Temple and Schur bounds for Mn₄Ni as a 5-site fragment of the square lattice

Sites 1, 2, 4, 5 are Mn²⁺ (s = 5/2); site 3 is Ni²⁺ (s = 1). H = Σ J Sᵢ·Sⱼ over 5 bonds (model values, cm⁻¹):
J = 12 on 2–3
J = 3 on 1–2, 4–5
J = 2 on 1–4, 2–5
Bound E(S), the lowest energy of total spin S, and find the ground state's spin.

Bounds are rounded outwards (lower ones down, upper ones up), and the squared elements w and the terms of Schur's sum are rounded up. Errors and differences come from the printed numbers.

With S(…) summing spins, H is H₀ = 12 S₂·S₃ + 2 S(1,5)·S(2,3,4) plus V = S₁·S₂ − 2 S₁·S₃ − 2 S₃·S₅ + S₄·S₅. If S(1,5), S(2,3) and S(2,3,4) have spins a, b and c, H₀ has Kambe's levels ε = −a(a+1) + 6 b(b+1) − c(c+1) + S(S+1) − 64.5. Piece by piece,
  S₁·S₂ ≥ −(5/2)×(5/2 + 1) = −8.75
  −2 S₁·S₃ ≥ −2×(5/2)×1 = −5
  −2 S₃·S₅ ≥ −2×1×(5/2) = −5
  S₄·S₅ ≥ −(5/2)×(5/2 + 1) = −8.75
So V ≥ −8.75 − 5 − 5 − 8.75 = −27.5.

By Weyl, a sector's nth level is at least its nth ε − 27.5; ρ is this bound for n = 2. Its first Kambe state has ⟨H⟩ = η ≥ E, where each bond of V adds J × projection factors × the dot product of the groups it joins. V's squared elements w to other states follow from 6j symbols, and only nonzero ones are listed. Temple gives E ≥ η − Σw/(ρ − η) if η < ρ. The Schur complement gives E ≥ L if L < ρ and Σ w/(ε − 27.5 − L) ≤ η − L.

S = 1, 42 multiplets: (a, b, c) = (5, 3/2, 4) at ε = −90, (4, 3/2, 4) at −80, (3, 3/2, 4) at −72, (4, 3/2, 3) at −72, …
  η = −90 + 1×(1/2)×(21/40)×(−24) − 2×(1/2)×(−3/20)×(−24) − 2×(−3/20)×(1/2)×(−24) + 1×(5/8)×(1/2)×(−24) = −111, and ρ = −107.5.
  To (4, 3/2, 4) at −80: w = (21×1 + 6×2 − 6×2 − 25×1)²×11/14400 < 0.012223
  To (4, 3/2, 3) at −72: w = (7×1 + 2×2 − 2×2 + 5×1)²×11/192 = 8.25
  To (5, 5/2, 5) at −70: w = (1 + 2 + 2)²×7/25 = 7
  To (4, 5/2, 5) at −60: w = (1 + 2 − 2)²×7/12150 < 0.00057614
  To (5, 5/2, 4) at −60: w = (1 + 2 + 2)²×42/25 = 42
  To (4, 5/2, 4) at −50: w = (1 + 2 − 2)²×77/5400 < 0.01426
  To (4, 5/2, 3) at −42: w = (1 + 2 − 2)²×77/1944 < 0.03961
  Temple: E ≥ −111 − 57.31666914/3.5 ≥ −127.38, worse than Weyl's −117.5.
  Schur: L = −113.63 works, as 0.012223/6.13 + 8.25/14.13 + 7/16.13 + 0.00057614/26.13 + 42/26.13 + 0.01426/36.13 + 0.03961/44.13 ≤ 0.002 + 0.5839 + 0.434 + 0.0001 + 1.6074 + 0.0004 + 0.0009 = 2.6287 ≤ 2.63.

S = 2, 60 multiplets: (a, b, c) = (5, 3/2, 4) at ε = −86, (5, 3/2, 3) at −78, (4, 3/2, 4) at −76, (3, 3/2, 4) at −68, …
  η = −86 + 1×(1/2)×(21/40)×(−22) − 2×(1/2)×(−3/20)×(−22) − 2×(−3/20)×(1/2)×(−22) + 1×(5/8)×(1/2)×(−22) = −105.25, and ρ = −105.5.
  To (5, 3/2, 3) at −78: w = (7×1 + 2×2 + 2×2 − 5×1)²×9/320 = 2.8125
  To (4, 3/2, 4) at −76: w = (21×1 + 6×2 − 6×2 − 25×1)²×7/3200 = 0.035
  To (4, 3/2, 3) at −68: w = (7×1 + 2×2 − 2×2 + 5×1)²×33/640 = 7.425
  To (5, 5/2, 5) at −66: w = (1 + 2 + 2)²×182/225 < 20.223
  To (4, 5/2, 5) at −56: w = (1 + 2 − 2)²×7/1350 < 0.0051852
  To (5, 5/2, 4) at −56: w = (1 + 2 + 2)²×847/600 < 35.292
  To (5, 5/2, 3) at −48: w = (1 + 2 + 2)²×7/360 < 0.48612
  To (4, 5/2, 4) at −46: w = (1 + 2 − 2)²×49/1200 < 0.040834
  To (4, 5/2, 3) at −38: w = (1 + 2 − 2)²×77/2160 < 0.035649
  Temple fails, as η ≥ ρ.
  Schur: L = −109.23 works, as 2.8125/3.73 + 0.035/5.73 + 7.425/13.73 + 20.223/15.73 + 0.0051852/25.73 + 35.292/25.73 + 0.48612/33.73 + 0.040834/35.73 + 0.035649/43.73 ≤ 0.7541 + 0.0062 + 0.5408 + 1.2857 + 0.0003 + 1.3717 + 0.0145 + 0.0012 + 0.0009 = 3.9754 ≤ 3.98.

S = 0, 15 multiplets: (a, b, c) = (4, 3/2, 4) at ε = −82, (5, 5/2, 5) at −72, (3, 3/2, 3) at −66, (2, 3/2, 2) at −54, …
  η = −82 + 1×(1/2)×(21/40)×(−20) − 2×(1/2)×(−3/20)×(−20) − 2×(−3/20)×(1/2)×(−20) + 1×(5/8)×(1/2)×(−20) = −99.5, and ρ = −99.5.
  To (5, 5/2, 5) at −72: w = (1 + 2 − 2)²×77/54 < 1.426
  To (3, 3/2, 3) at −66: w = (7×1 + 2×2 − 2×2 + 5×1)²×3/28 < 15.43
  To (4, 5/2, 4) at −52: w = (1 + 2 + 2)²×7/6 < 29.17
  To (3, 5/2, 3) at −36: w = (1 + 2 − 2)²×2/27 < 0.07408
  Temple fails, as η ≥ ρ.
  Schur: L = −102.84 works, as 1.426/3.34 + 15.43/9.34 + 29.17/23.34 + 0.07408/39.34 ≤ 0.427 + 1.653 + 1.25 + 0.002 = 3.332 ≤ 3.34.

S = 3, 69 multiplets: (a, b, c) = (5, 3/2, 4) at ε = −80, (5, 3/2, 3) at −72, (4, 3/2, 4) at −70, (5, 3/2, 2) at −66, …
  η = −80 + 1×(1/2)×(21/40)×(−19) − 2×(1/2)×(−3/20)×(−19) − 2×(−3/20)×(1/2)×(−19) + 1×(5/8)×(1/2)×(−19) = −96.625, and ρ = −99.5.
  To (5, 3/2, 3) at −72: w = (7×1 + 2×2 + 2×2 − 5×1)²×117/1792 < 6.53
  To (4, 3/2, 4) at −70: w = (21×1 + 6×2 − 6×2 − 25×1)²×13/3200 = 0.065
  To (4, 3/2, 3) at −62: w = (7×1 + 2×2 − 2×2 + 5×1)²×39/896 < 6.268
  To (5, 5/2, 5) at −60: w = (1 + 2 + 2)²×343/225 < 38.12
  To (4, 5/2, 5) at −50: w = (1 + 2 − 2)²×14/675 < 0.02075
  To (5, 5/2, 4) at −50: w = (1 + 2 + 2)²×2527/2400 < 26.33
  To (5, 5/2, 3) at −42: w = (1 + 2 + 2)²×13/288 < 1.129
  To (4, 5/2, 4) at −40: w = (1 + 2 − 2)²×91/1200 < 0.07584
  To (4, 5/2, 3) at −32: w = (1 + 2 − 2)²×13/432 < 0.0301
  Temple fails, as η ≥ ρ.
  Schur: L = −102.73 works, as 6.53/3.23 + 0.065/5.23 + 6.268/13.23 + 38.12/15.23 + 0.02075/25.23 + 26.33/25.23 + 1.129/33.23 + 0.07584/35.23 + 0.0301/43.23 ≤ 2.022 + 0.013 + 0.474 + 2.503 + 0.001 + 1.044 + 0.034 + 0.003 + 0.001 = 6.095 ≤ 6.105.

Diagonalization certifies −112.5010 ≤ E(1) ≤ −112.5009. Errors from that upper end, relative to η − E ≈ −111 + 112.5009 = 1.5009, with Schur and Ritz keeping the lowest Kambe states exactly:
  Weyl: ≥ −117.5 (333%)
  Temple: ≥ −127.38 (991%)
  1 state: ≥ −113.63 (75%), ≤ −111 (100%)
  2 states: ≥ −113.65 (77%), ≤ −111.00 (100%)
  4 states: ≥ −113.34 (56%), ≤ −111.30 (80%)
  5 states: ≥ −113.14 (43%), ≤ −111.52 (65%)
  10 states: ≥ −112.525 (1.6%), ≤ −112.453 (3.2%)
  18 states: ≥ −112.5065 (0.37%), ≤ −112.486 (0.99%)
Schur's bound holds at every size, but need not rise with it.
Second-order perturbation theory, −111 − 0.012223/10 − 8.25/18 − 7/20 − 0.00057614/30 − 42/30 − 0.01426/40 − 0.03961/48 ≈ −113.21, is too low by 47% of η − E.

For other spins Weyl gives E(4) ≥ −99.5 from (5, 3/2, 4), E(5) ≥ −89.5 from (5, 3/2, 4), E(6) ≥ −77.5 from (5, 3/2, 4), and no less for the rest. So S = 1 is lowest, by between −109.23 + 112.5009 = 3.2709 and −105.25 + 112.501 = 7.251 cm⁻¹.